Classical Heisenberg spins on the pyrochlore lattice, with J₁, J₃ and J₄

The infinite pyrochlore lattice has sites (0,0,0), (1,1,0), (1,0,1), (0,1,1), repeated with periods (2,2,0), (2,0,2) and (0,2,2), with metric R² = x² + y² + z². Each site has a classical unit vector S in three dimensions, and H = Σ J Sᵢ·Sⱼ, counting each pair once, with couplings labelled by symmetry class.

class | R² | example | pairs per site
1 | 2 | (0,0,0) to (1,1,0) | 3
3 | 8 | (0,0,0) to (−2,2,0), no site at its midpoint | 3
4 | 10 | (0,0,0) to (−3,1,0) | 6

Bound the ground-state energy per site, E₀, for (J₁, J₃, J₄) = (−8, −5, 3), (4, 1, −1), (10, 5, 2) and (−4, 3, −2).

Decimal bounds are rounded outwards (lower ones down, upper ones up). Gaps come from the printed bounds.

The Luttinger–Tisza method relaxes |S| = 1 on every site to ⟨|S|²⟩ = 1 on average. The energy is then a quadratic form in Fourier modes, so E₀ ≥ min λ(k), where λ is the lowest eigenvalue of Λ = ½ Σ J e^(ik·r), summed over the separations r from one sublattice to another. Here k·r = ux + vy + wz, and the sublattices are those of (0,0,0), (0,1,1), (1,0,1) and (1,1,0). The nonzero upper entries are
Λ₁₁ = J₃(cos(2u−2w) + cos(2u−2v) + cos(2v−2w))
Λ₁₂ = J₁ cos(v+w) + J₄(cos(3v−w) + cos(v−3w))
Λ₁₃ = J₁ cos(u+w) + J₄(cos(3u−w) + cos(u−3w))
Λ₁₄ = J₁ cos(u+v) + J₄(cos(3u−v) + cos(u−3v))
Λ₂₂ = J₃(cos(2u+2v) + cos(2u+2w) + cos(2v−2w))
Λ₂₃ = J₁ cos(u−v) + J₄(cos(3u+v) + cos(u+3v))
Λ₂₄ = J₁ cos(u−w) + J₄(cos(3u+w) + cos(u+3w))
Λ₃₃ = J₃(cos(2u+2v) + cos(2u−2w) + cos(2v+2w))
Λ₃₄ = J₁ cos(v−w) + J₄(cos(3v+w) + cos(v+3w))
Λ₄₄ = J₃(cos(2u+2w) + cos(2u−2v) + cos(2v+2w))

Symmetric points of the zone, with some exact eigenvalues, are:
k₁ = (0°, 0°, 0°): 3J₃ − J₁ − 2J₄ (×3), 3J₁ + 3J₃ + 6J₄
k₂ = (90°, 0°, 0°): −J₁ − J₃ − 2J₄ (×2), J₁ − J₃ + 2J₄ (×2)
k₃ = (90°, 45°, 0°): −J₁ − J₃ (×2), J₁ − J₃ (×2)
k₄ = (45°, 45°, 45°): 2J₁ − J₃ − 4J₄, 2J₄ − J₁ − J₃ (×2), 3J₃

For (−8, −5, 3), in terms of each class's mean C = ⟨Sᵢ·Sⱼ⟩, the energy per site is E = −24C₁ − 15C₃ + 18C₄ ≥ −57. A squared sum of the spins a, b, c, … of a cluster is never negative, and averaging it over the cluster's symmetry images constrains these means. Brackets give the classes of its pairs. Elaborate squares can do better than simple ones, but are listed only where they match the best bound from λ.
On the rectangle a (2,−2,0), b (3,−1,0), c (0,0,0), d (1,1,0) [ab, cd in class 1; ac, bd in 3; ad, bc in 4], ⟨|a − b − c + d|²⟩ = 4 − 4C₁ − 4C₃ + 4C₄, so L₁ = 1 − C₁ − C₃ + C₄ ≥ 0.
On the 4-site cluster a (−1,0,−1), b (0,0,0), c (−2,2,0), d (0,1,1) [ab, bd in 1; ac, ad, cd in a further class 2, with R² = 6; bc in 3], ⟨|3b + c − 2a − 2d|²⟩ = 18 − 24C₁ + 6C₃, so L₂ = 3 − 4C₁ + C₃ ≥ 0.
On the tetrahedron a (3,−1,0), b (0,0,0), c (1,0,1), d (3,2,1) [bc in 1; ac in 2; cd in 3; ab, ad in 4; bd in a further class 5, with R² = 14], ⟨|2a + 2b − c + d|²⟩ = 10 − 4C₁ − 2C₃ + 12C₄ − 4C₂ + 4C₅, so 5 − 2C₁ − C₃ + 6C₄ − 2C₂ + 2C₅ ≥ 0. On a (−1,−1,0), b (0,0,0), c (−2,2,0), d (1,0,1), e (−2,0,2) [ab, bd in 1; ad, ae in 2; bc, be, ce in 3; ac, de in 4; cd in 5], ⟨|2a − 2b + c + 2d + e|²⟩ = 14 − 16C₁ − 6C₃ + 8C₄ + 12C₂ + 4C₅, so 7 − 8C₁ − 3C₃ + 4C₄ + 6C₂ + 2C₅ ≥ 0. On a (2,0,−2), b (2,−2,0), c (0,0,0), d (1,1,0), e (0,1,1) [cd, ce, de in 1; ad in 2; ab, ac, bc in 3; bd in 4; ae, be in 5], ⟨|a + 2b + c + 2d − 2e|²⟩ = 14 − 8C₁ + 10C₃ + 8C₄ + 4C₂ − 12C₅, so 7 − 4C₁ + 5C₃ + 4C₄ + 2C₂ − 6C₅ ≥ 0. Adding these three with weights 5, 1 and 2 cancels C₂ and C₅ and leaves 46 − 26C₁ + 2C₃ + 42C₄ ≥ 0, or L₃ = 23 − 13C₁ + C₃ + 21C₄ ≥ 0. So E + 23 = (267/16)L₁ + (13/8)L₂ + (1/16)L₃ ≥ 0.
In floating point, λ = −21, 3, −3, −23 at the symmetric points. The least found is −23, at k₄. The eigenvector at (45°, 45°, 45°) would need |S|² = (0, 4/3, 4/3, 4/3) on the sublattices.
Coplanar spins at azimuth k·r + φ on the site at r (one φ for each sublattice), with k = (60°, 60°, 60°), φ = (0°, 180°, 180°, 180°), all at polar angle 90° (as whenever none is given), have C = (3/4, 1/4, 0) and E = −87/4. Noncoplanar spins, optimized in the 32-site cell with periods (4,4,0), (4,0,4), (0,4,4) (directions not listed), have C = (0.658248, −0.333333, −0.658248) and E ≤ −22.6464. So −23 ≤ E₀ ≤ −22.6464. Relative to the size of the upper bound, the gaps were 152% (bonds) and 1.6% (squares). The lower bound used only ⟨|S|²⟩ = 1, so it holds for every mode. The uniform mode has eigenvalue −21, so at magnetization M, E ≥ −23 + 2M², and a field h ≥ 4, which adds −hM, saturates the spins.

For (4, 1, −1), E = 12C₁ + 3C₃ − 6C₄ ≥ −21.
On the regular tetrahedron a (0,0,0), b (1,1,0), c (1,0,1), d (0,1,1) [all pairs in class 1], ⟨|a + b + c + d|²⟩ = 4 + 12C₁, so L₄ = 1 + 3C₁ ≥ 0.
On (0,0,0), (−2,2,0), (−2,0,2) [all pairs in class 3], ⟨|a + b + c|²⟩ = 3 + 6C₃, so L₅ = 1 + 2C₃ ≥ 0.
On the tetrahedron a (0,0,0), b (−3,1,0), c (−3,0,1), d (0,1,1) [ad, bc in 1; ab, ac, bd, cd in 4], ⟨|a − b − c + d|²⟩ = 4 + 4C₁ − 8C₄, so L₆ = 1 + C₁ − 2C₄ ≥ 0. So E + 15/2 = 3L₄ + (3/2)L₅ + 3L₆ ≥ 0.
Here λ = 1, −3, −5, −7 at the symmetric points. The least found is −43/6, at k = (49.8°, 49.8°, 0°). A grid of N steps along each reciprocal period misses at most B(2π/N)²/8, where B sums bounds on Λ's second derivatives in those phases. With B = 45/2, the grids N = 8, 64, 8192 (refined only where needed, in interval arithmetic) have the least λ = −7, −7.1639, −7.16667, and so prove E₀ ≥ −8.8, −7.192, −7.1667, in 4 s. The eigenvector there would need |S|² = (0, 2, 2, 0) on the sublattices.
Coplanar spins with k = (0°, 58°, 58°), φ = (0°, 0°, 119.6°, −119.6°) have C = (−0.332902, −0.228191, 0.055975) and E ≤ −5.0152. Coplanar spins with periods (2,0,2), (2,4,−2), (−2,4,2), pointing along [−1,0,0] at (0,0,0), (5,1,0), (3,2,1), (1,3,2); [1,0,0] at (1,1,0), (4,0,0), (3,3,0), (1,2,3); [0,−1,0] at (1,0,1), (0,2,2), (4,1,1), (2,3,1); [0,1,0] at (0,1,1), (2,2,0), (5,0,1), (0,3,3), have C = (−1/3, −1/3, 1/3) and E = −7. So −7.1667 ≤ E₀ ≤ −7. The gaps were 200% (bonds), 7.1% (squares) and 2.4% (Luttinger–Tisza).

For (10, 5, 2), E = 30C₁ + 15C₃ + 12C₄ ≥ −57.
On the sites of L₁, ⟨|a + b + c + d|²⟩ = 4 + 4C₁ + 4C₃ + 4C₄, so L₇ = 1 + C₁ + C₃ + C₄ ≥ 0. So E + 39/2 = 6L₄ + (3/2)L₅ + 12L₇ ≥ 0.
Here λ = 1, −19, −15, −11 at the symmetric points. The least found is −19, at k₂. With B = 129/2, the grids N = 8, 64, 8192 each have the least λ = −19, and so prove E₀ ≥ −24.0, −19.078, −19.0001, in 1 s.
Coplanar spins with k = (90°, 0°, 0°), φ = (0°, 180°, 180°, 0°) have C = (−1/3, −1/3, −1/3) and E = −19. So −19.0001 ≤ E₀ ≤ −19. The gaps were 200% (bonds), 2.6% (squares) and 0.00053% (Luttinger–Tisza, all from the grid and rounding).

For (−4, 3, −2), E = −12C₁ + 9C₃ − 12C₄ ≥ −33.
On the sites of L₁, ⟨|a − b + c − d|²⟩ = 4 − 4C₁ + 4C₃ − 4C₄, so L₈ = 1 − C₁ + C₃ − C₄ ≥ 0. So E + 15 = 9L₈ + 3(1 − C₁) + 3(1 − C₄) ≥ 0.
Here λ = −15, −11, −7, −3 at the symmetric points. The least found is −15, at k₁.
Collinear spins with k = (0°, 0°, 0°), φ = (0°, 0°, 0°, 0°) have C = (1, 1, 1) and E = −15. So E₀ = −15. The gaps were 120% (bonds) and 0 (squares).